A strict-correlation bound on the ground state of two electrons hopping on 10 sites in a row

A finite lattice model has two spin-½ electrons, at most two per site. The sites are at A 0, B 1, C 2, D 3, E 4, F 5, G 6, H 7, J 8, K 9. The softened Coulomb pair energy 120/(r + 2) is rounded to w = 40, 30, 24, 20, 17, 15, 13, 12, 11 at distances r = 1, 2, 3, 4, 5, 6, 7, 8, 9. A pair on one site has w = 60. A uniform field, adding 8 per unit of the first coordinate, gives the rounded site energies v = A 0, B 8, C 16, D 24, E 32, F 40, G 48, H 56, J 64, K 72. With n_i counting the particles on site i, the Hamiltonian is Ĥ = T + Σ v_i n_i + W, where W is the total repulsion and T hops with amplitude −t = −5 along the bonds AB, BC, CD, DE, EF, FG, GH, HJ, JK. E₀ is its lowest eigenvalue.

Bounds are rounded outwards (lower ones down, upper ones up). Gaps come from the printed numbers.

The pair energies are
   A  B  C  D  E  F  G  H  J  K
A 60 40 30 24 20 17 15 13 12 11
B    60 40 30 24 20 17 15 13 12
C       60 40 30 24 20 17 15 13
D          60 40 30 24 20 17 15
E             60 40 30 24 20 17
F                60 40 30 24 20
G                   60 40 30 24
H                      60 40 30
J                         60 40
K                            60

Upper bounds. Without hopping, the best configuration (list of occupied sites) is AC, with repulsion 30 and site energy 16, so E₀ ≤ 46. A trial vector from diagonalizing 100 states of least |S_z| gives E₀ ≤ 37.25, with ⟨n⟩ = A 0.94, B 0.32, C 0.45, D 0.24, E 0.05, F 0.004, G 0.0002, H 6×10⁻⁶, J 1×10⁻⁷, K 2×10⁻⁹. Gaps are relative to the 8.75 that hopping gains.

Lower bounds. For any potential u, Ĥ = (T + Σ (v_i + u_i) n_i) + (W − Σ u_i n_i). The first part describes free fermions, and is at least the sum of its lowest filled levels, which are rounded down here. The second is classical, and is at least its minimum over the 55 configurations.
1. Take u = 0. The filled levels sum to −2·2.70 = −5.40. The classical minimum is 11, at AK. So E₀ ≥ 5.60 (gap 362%).
2. Take u = −v, which leaves bare hopping. The filled levels sum to −2·9.60 = −19.20. The classical minimum is 30 + 16 = 46, at AC. So E₀ ≥ 26.80 (gap 119%).
3. Take the mean field of the trial occupations, Σ_{j≠i} w_ij ⟨n_j⟩ + 30⟨n_i⟩, rounded and shifted: u = (36, 49, 41, 34, 26, 18, 11, 6, 2, 0). The filled levels sum to 2·34.80 = 69.60. The classical minimum is 30 − 83 = −53, at BD. So E₀ ≥ 16.60 (gap 236%).
4. Maximize over u, which is Kohn–Sham theory with the strictly correlated functional, and round: u = (32, 31, 21, 15, 11, 8, 6, 4, 3, 0). The filled levels sum to 2·28.21 = 56.42. The classical minimum is 40 − 63 = −23, at AB (tied with AC, AD, AE, AF, AG, AH and AJ). So E₀ ≥ 33.42 (gap 44%).

Before u is rounded, mixtures of the free ground states and of the classical minima share one density, A 1.00, B 0.53, C 0.35, D 0.11, E 0.01, F 0.001, G ≈0, H ≈0, J ≈0, K ≈0 (uncertified). The determinant of the filled levels is itself a trial state, with energy at most 43.0. The gap of 3.83 has two sources: the trial vector lies 2.48 above step 4's sum of levels and 1.35 above its classical minimum. Eight of the vector's likeliest configurations are
configuration | repulsion W | Σu | W − Σu above its minimum | probability
AC | 30 | 53 | 0 | 0.413
AB | 40 | 63 | 0 | 0.226
AD | 24 | 47 | 0 | 0.214
AE | 20 | 43 | 0 | 0.041
BC | 40 | 52 | 11 | 0.035
BD | 30 | 46 | 7 | 0.023
AA | 60 | 64 | 19 | 0.022
BB | 60 | 62 | 21 | 0.015

Changing the hopping, with u optimized anew and each gap relative to that hopping's gain:
t | E₀ ≥, with u = 0 | E₀ ≥, best u | E₀ ≤ | gap
1 | 10.7 | 44.34 | 45.18 | 102%
2 | 10.0 | 41.72 | 43.58 | 77%
5 | 5.6 | 33.42 | 37.25 | 44%
8 | −1.0 | 25.05 | 29.61 | 28%
20 | −35.3 | −13.47 | −6.97 | 12%
80 | −245.1 | −229.19 | −220.88 | 3.1%